Temple–Kato bounds from the top down for a particle on the 4-sphere

(a) A particle on the unit 4-sphere has H = −∇² + V with V = −cos θ + 2 cos²θ (ħ²/2m = 1), where θ is the angle from a pole. E₀ < E₁ < … are its levels among functions of θ alone. Starting from a crude lower bound on E₂, enclose E₁ and then E₀.
(b) As in (a), with V = −cos θ + 4 cos²θ.
(c) As in (a), with V = −cos θ + 9 cos²θ.

Bounds are rounded outwards (lower ones down, upper ones up), and energy variances are rounded up. Gaps and percentages come from the rounded numbers as printed.

(a) Here ∇²ψ = ψ″ + 3ψ′ cot θ, with weight sin³θ. With c = cos θ ∈ [−1, 1], V = 2c² − c.

Without V, level n is n(n + 3). Since
  V + 1/8 = 2c² − c + 1/8 = 2(c − 1/4)² ≥ 0
min–max gives E₂ ≥ 10 − 1/8 = 79/8.

Write η for a state's mean energy and σ² for its variance. For χ = −1/8 + c + c²/4, (H − 5)χ = c⁴/2 + 7c³/4 − 7c/8 + 1/8. Averaging over the normalized measure, ⟨cⁿ⁺²⟩/⟨cⁿ⟩ = (n + 1)/(n + 5) and odd moments vanish, so ⟨c²⟩ = 1/5, ⟨c⁴⟩ = 3/35, ⟨c⁶⟩ = 1/21 and ⟨c⁸⟩ = 1/33. Then
  ‖χ‖² = ⟨c⁴/16 + c³/2 + 15c²/16 − c/4 + 1/64⟩ = 3/560 + 3/16 + 1/64 = 467/2240
  (χ, (H − 5)χ) = ⟨c⁶/8 + 15c⁵/16 + 27c⁴/16 − 7c³/16 − 27c²/32 + 15c/64 − 1/64⟩ = 1/168 + 81/560 − 27/160 − 1/64 = −227/6720
  ‖(H − 5)χ‖² = ⟨c⁸/4 + 7c⁷/4 + 49c⁶/16 − 7c⁵/8 − 47c⁴/16 + 7c³/16 + 49c²/64 − 7c/32 + 1/64⟩ = 1/132 + 7/48 − 141/560 + 49/320 + 1/64 = 867/12320
so η₁ = 5 + (−227/6720)/(467/2240) = 6778/1401 and σ₁² = (867/12320)/(467/2240) − (227/1401)² < 0.312. As (H − E₁)(H − 79/8) ≥ 0, E₁ ≥ 6778/1401 − 0.312/(79/8 − 6778/1401) > 4.77603.

Now E₁ ≥ 14/3 serves in Temple's inequality for the lowest level. For ψ = 1 + c/5 − 3c²/20, Hψ = −3c⁴/10 + 11c³/20 + 3c²/10 − c/5 + 3/10. With the same moments,
  ‖ψ‖² = ⟨9c⁴/400 − 3c³/50 − 13c²/50 + 2c/5 + 1⟩ = 27/14000 − 13/250 + 1 = 13299/14000
  (ψ, Hψ) = ⟨9c⁶/200 − 57c⁵/400 − 47c⁴/200 + 16c³/25 + 43c²/200 − 7c/50 + 3/10⟩ = 3/1400 − 141/7000 + 43/1000 + 3/10 = 13/40
  ‖Hψ‖² = ⟨9c⁸/100 − 33c⁷/100 + 49c⁶/400 + 9c⁵/20 − 31c⁴/100 + 21c³/100 + 11c²/50 − 3c/25 + 9/100⟩ = 3/1100 + 7/1200 − 93/3500 + 11/250 + 9/100 = 53587/462000
so η = (13/40)/(13299/14000) = 350/1023 and σ² = (53587/462000)/(13299/14000) − (350/1023)² < 0.00505. Thus E₀ ≥ 350/1023 − 0.00505/(14/3 − 350/1023) > 0.34096.

Since E₀ ≤ 350/1023, also (H − 350/1023)(H − E₁) ≥ 0, and χ gives Kato's E₁ ≤ 6778/1401 + 0.312/(6778/1401 − 350/1023) < 4.90738.

So 0.34096 ≤ E₀ ≤ 0.34214, a gap of 0.25% of the zero-point energy (0.467). Numerically (uncertified) E₀ ≈ 0.341772. On the same scale the lower bound misses it by 0.17%, and the upper by 0.079%. The interval 4.77603 ≤ E₁ ≤ 4.90738, around the numerical 4.844870, is 2.9% of the numerical spacing. Note that η₁ ≈ 4.837973 lies below E₁, so it is no upper bound.

(b) With c = cos θ ∈ [−1, 1], V = 4c² − c.

Without V, level n is n(n + 3). Since
  V + 1/8 = 4c² − c + 1/8 = 2(c − 1/4)² + 2c² ≥ 0
min–max gives E₂ ≥ 10 − 1/8 = 79/8.

For χ = c, (H − 6)χ = 4c³ − c² − 2c. Averaging over the normalized measure, ⟨cⁿ⁺²⟩/⟨cⁿ⟩ = (n + 1)/(n + 5) and odd moments vanish, so ⟨c²⟩ = 1/5, ⟨c⁴⟩ = 3/35 and ⟨c⁶⟩ = 1/21. Then
  ‖χ‖² = ⟨c²⟩ = 1/5
  (χ, (H − 6)χ) = ⟨4c⁴ − c³ − 2c²⟩ = 12/35 − 2/5 = −2/35
  ‖(H − 6)χ‖² = ⟨16c⁶ − 8c⁵ − 15c⁴ + 4c³ + 4c²⟩ = 16/21 − 9/7 + 4/5 = 29/105
so η₁ = 6 + (−2/35)/(1/5) = 40/7 and σ₁² = (29/105)/(1/5) − (2/7)² = 191/147. As (H − E₁)(H − 79/8) ≥ 0, E₁ ≥ 40/7 − (191/147)/(79/8 − 40/7) = 3776/699 > 5.4020.

Now E₁ ≥ 16/3 serves in Temple's inequality for the lowest level. For ψ = 1 + c/5 − 3c²/10, (H − 1)ψ = −6c⁴/5 + 11c³/10 + 11c²/10 − 2c/5 − 2/5. With ⟨c⁸⟩ = 1/33 as well,
  ‖ψ‖² = ⟨9c⁴/100 − 3c³/25 − 14c²/25 + 2c/5 + 1⟩ = 27/3500 − 14/125 + 1 = 627/700
  (ψ, (H − 1)ψ) = ⟨9c⁶/25 − 57c⁵/100 − 131c⁴/100 + 36c³/25 + 57c²/50 − 12c/25 − 2/5⟩ = 3/175 − 393/3500 + 57/250 − 2/5 = −187/700
  ‖(H − 1)ψ‖² = ⟨36c⁸/25 − 66c⁷/25 − 143c⁶/100 + 169c⁵/50 + 129c⁴/100 − 44c³/25 − 18c²/25 + 8c/25 + 4/25⟩ = 12/275 − 143/2100 + 387/3500 − 18/125 + 4/25 = 5897/57750
so η = 1 + (−187/700)/(627/700) = 40/57 and σ² = (5897/57750)/(627/700) − (17/57)² < 0.0251. Thus E₀ ≥ 40/57 − 0.0251/(16/3 − 40/57) > 0.6963.

Since E₀ ≤ 40/57, also (H − 40/57)(H − E₁) ≥ 0, and χ gives Kato's E₁ ≤ 40/7 + (191/147)/(40/7 − 40/57) = 11947/2000 = 5.9735.

So 0.6963 ≤ E₀ ≤ 0.7018, a gap of 0.72% of the zero-point energy (0.762). Numerically (uncertified) E₀ ≈ 0.69992. On the same scale the lower bound misses it by 0.48%, and the upper by 0.25%. The interval 5.4020 ≤ E₁ ≤ 5.9735, around the numerical 5.65050, is 12% of the numerical spacing.

(c) With c = cos θ ∈ [−1, 1], V = 9c² − c.

Without V, level n is n(n + 3). Since
  V + 1/36 = 9c² − c + 1/36 = 9(c − 1/18)² ≥ 0
min–max gives E₂ ≥ 10 − 1/36 = 359/36 > 59/6.

For χ = c, (H − 8)χ = 9c³ − c² − 4c. Averaging over the normalized measure, ⟨cⁿ⁺²⟩/⟨cⁿ⟩ = (n + 1)/(n + 5) and odd moments vanish, so ⟨c²⟩ = 1/5, ⟨c⁴⟩ = 3/35 and ⟨c⁶⟩ = 1/21. Then
  ‖χ‖² = ⟨c²⟩ = 1/5
  (χ, (H − 8)χ) = ⟨9c⁴ − c³ − 4c²⟩ = 27/35 − 4/5 = −1/35
  ‖(H − 8)χ‖² = ⟨81c⁶ − 18c⁵ − 71c⁴ + 8c³ + 16c²⟩ = 27/7 − 213/35 + 16/5 = 34/35
so η₁ = 8 + (−1/35)/(1/5) = 55/7 and σ₁² = (34/35)/(1/5) − (1/7)² = 237/49. As (H − E₁)(H − 59/6) ≥ 0, E₁ ≥ 55/7 − (237/49)/(59/6 − 55/7) = 449/83 > 5.4096.

Now E₁ ≥ 16/3 serves in Temple's inequality for the lowest level. For ψ = 1 + c/10 − 3c²/5, (H − 1)ψ = −27c⁴/5 + 3c³/2 + 7c²/2 − 7c/10 + 1/5. With ⟨c⁸⟩ = 1/33 as well,
  ‖ψ‖² = ⟨9c⁴/25 − 3c³/25 − 119c²/100 + c/5 + 1⟩ = 27/875 − 119/500 + 1 = 111/140
  (ψ, (H − 1)ψ) = ⟨81c⁶/25 − 36c⁵/25 − 147c⁴/20 + 227c³/100 + 331c²/100 − 17c/25 + 1/5⟩ = 27/175 − 63/100 + 331/500 + 1/5 = 338/875
  ‖(H − 1)ψ‖² = ⟨729c⁸/25 − 81c⁷/5 − 711c⁶/20 + 903c⁵/50 + 799c⁴/100 − 43c³/10 + 189c²/100 − 7c/25 + 1/25⟩ = 243/275 − 237/140 + 2397/3500 + 189/500 + 1/25 = 323/1100
so η = 1 + (338/875)/(111/140) = 4127/2775 and σ² = (323/1100)/(111/140) − (1352/2775)² < 0.133. Thus E₀ ≥ 4127/2775 − 0.133/(16/3 − 4127/2775) > 1.4526.

Since E₀ ≤ 4127/2775, also (H − 4127/2775)(H − E₁) ≥ 0, and χ gives Kato's E₁ ≤ 55/7 + (237/49)/(55/7 − 4127/2775) < 8.6165.

So 1.4526 ≤ E₀ ≤ 1.4873, a gap of 2.3% of the zero-point energy (1.51). Numerically (uncertified) E₀ ≈ 1.48150. On the same scale the lower bound misses it by 1.9%, and the upper by 0.38%. The interval 5.4096 ≤ E₁ ≤ 8.6165, around the numerical 7.54605, is 53% of the numerical spacing.